Band bottom of a rhombohedral array of antidots with space group R3̄m

A particle in the infinite continuum has H = −∇²/(4π²) + V. The cell is spanned by two unit vectors 120° apart and a perpendicular one of length 2, with extra translations (2/3, 1/3, 1/3) and (1/3, 2/3, 2/3). With centres in fractional coordinates, V = 6 in balls of radius 0.26 centred at (0, 0, 13/60) and (0, 0, 47/60); and V = 0 elsewhere. Bound its least energy E₀.

Bounds are rounded outwards (lower ones down, upper ones up), and each term in a sum's upper bound is rounded up. Percentage widths come from the printed numbers.

The balls fill f = 6×(4π/3)×0.26³/(2×√3/2) ≈ 0.255035 of the cell. So ⟨V⟩ ≈ 1.53021, its variance is σ² ≈ 6.8397, and 0 ≤ E₀ ≤ 1.531. Wave vectors are listed in the reciprocal basis, so exp(2πi G·r) is periodic for integers G = (h, j, l) with j + l − h divisible by 3, and |G|² = (4/3)[h² + hj + j² + 0.1875l²]. The ground state is periodic, and every wave but the constant has kinetic energy t = |G|² ≥ 19/12. Temple's bound is ⟨V⟩ − σ²/(19/12 − ⟨V⟩) ≥ −128, no better than min V. Capping all those t at 19/12 lowers H to 19/12 + V minus 19/12 times the projector on the constant. So E is a lower bound if 19/12 + V − E is positive, with harmonic mean at least 19/12. At E = 0.334 that mean is 1/(0.255035/(19/12 + 5.666) + 0.744965/(19/12 − 0.334)) ≈ 1.5836.

The Fourier coefficients are V(G) = V f F S, where F = 3(sin x − x cos x)/x³ at x = 2π|G| × radius, and S is the mean of exp(−2πi G·r) over the centres. Let w sum |V(G)|² over a set of equivalent G, so that by Parseval the w total σ². Off the constant, H ≥ t, so by the Schur complement any E below 19/12 with Σ w/(t − E) ≤ ⟨V⟩ − E is a lower bound. Try E = −0.368, with F and w calculated from unrounded values:

G | count | t | x | F | S | w | w/(t + 0.368) ≤
(1, 0, 1) | 6 | 19/12 | 2.06 | 0.636 | 0.208 | 0.246 | 0.1261
(0, 0, 3) | 2 | 2.25 | 2.45 | 0.515 | −0.588 | 0.4290 | 0.1639
(0, 1, 2) | 6 | 7/3 | 2.50 | 0.501 | −0.914 | 2.9417 | 1.0890
(1, 1, 0) | 6 | 4 | 3.27 | 0.268 | 1 | 1.0093 | 0.2311
(1, 0, 4) | 6 | 16/3 | 3.77 | 0.137 | 0.669 | 0.1184 | 0.0208
(0, 2, 1) | 6 | 67/12 | 3.86 | 0.117 | 0.208 | 0.00835 | 0.0015
(1, 1, 3) | 12 | 6.25 | 4.08 | 0.070 | −0.588 | 0.0477 | 0.0073
(2, 0, 2) | 6 | 19/3 | 4.11 | 0.065 | −0.914 | 0.0492 | 0.0074

The remaining 1.99, or 29% of σ², has t ≥ 91/12 and adds at most 0.2503. The total, 1.8974, is under ⟨V⟩ − E ≥ 1.8982, so E₀ ≥ −0.368, which is worse than 0.334, and even than min V.

Now keep all waves below t = Λ, and write [g] for a function's matrix in them. Schur's bound subtracts ([V²] − [V]²)/(Λ − E) from [V]. Capping the kinetic energy at Λ replaces [V] by [1/(Λ + V − E)]⁻¹ − Λ + E, since a positive g is at least [1/g]⁻¹. Either way, E is a lower bound if t plus that matrix has no eigenvalue below E.

waves | Λ | Ritz (upper) | Schur | capped | width/(⟨V⟩ − E₀) | time
1 | 19/12 | 1.54 | −1.06 | 0.33 | 134% | 3 ms
15 | 4 | 0.70 | 0.32 | 0.51 | 21% | 3 ms
51 | 91/12 | 0.668 | 0.496 | 0.569 | 11% | 7 ms
155 | 16 | 0.633 | 0.597 | 0.604 | 3.2% | 25 ms
391 | 30.25 | 0.629 | 0.614 | 0.615 | 1.5% | 0.2 s
999 | 667/12 | 0.6258 | 0.6202 | 0.6205 | 0.59% | 2.2 s

So 0.6205 ≤ E₀ ≤ 0.6258. The table's percentages take ⟨V⟩ − E₀ as 0.90441. From 155 waves on, the width falls about as Λ^−1.4. The Ritz state has kinetic energy 0.37, and 4.2% of its weight in the balls, which fill 26%.

Second-order perturbation theory has Σw/t ≈ 0.1554 + 0.1907 + 1.2607 + 0.2523 + 0.0222 + 0.0015 + 0.0076 + 0.0078, plus at most 0.2625. Its energy, in [−0.631, −0.367], is provably too low.

At other strengths:

V scaled by | ⟨V⟩ | capped, one wave | E₀ from 391 waves
−1 | −1.530 | −4.911 | [−3.835, −3.806]
0.25 | 0.383 | 0.210 | [0.2830, 0.2847]
1 | 1.530 | 0.334 | [0.615, 0.629]
4 | 6.121 | 0.384 | [0.889, 0.947]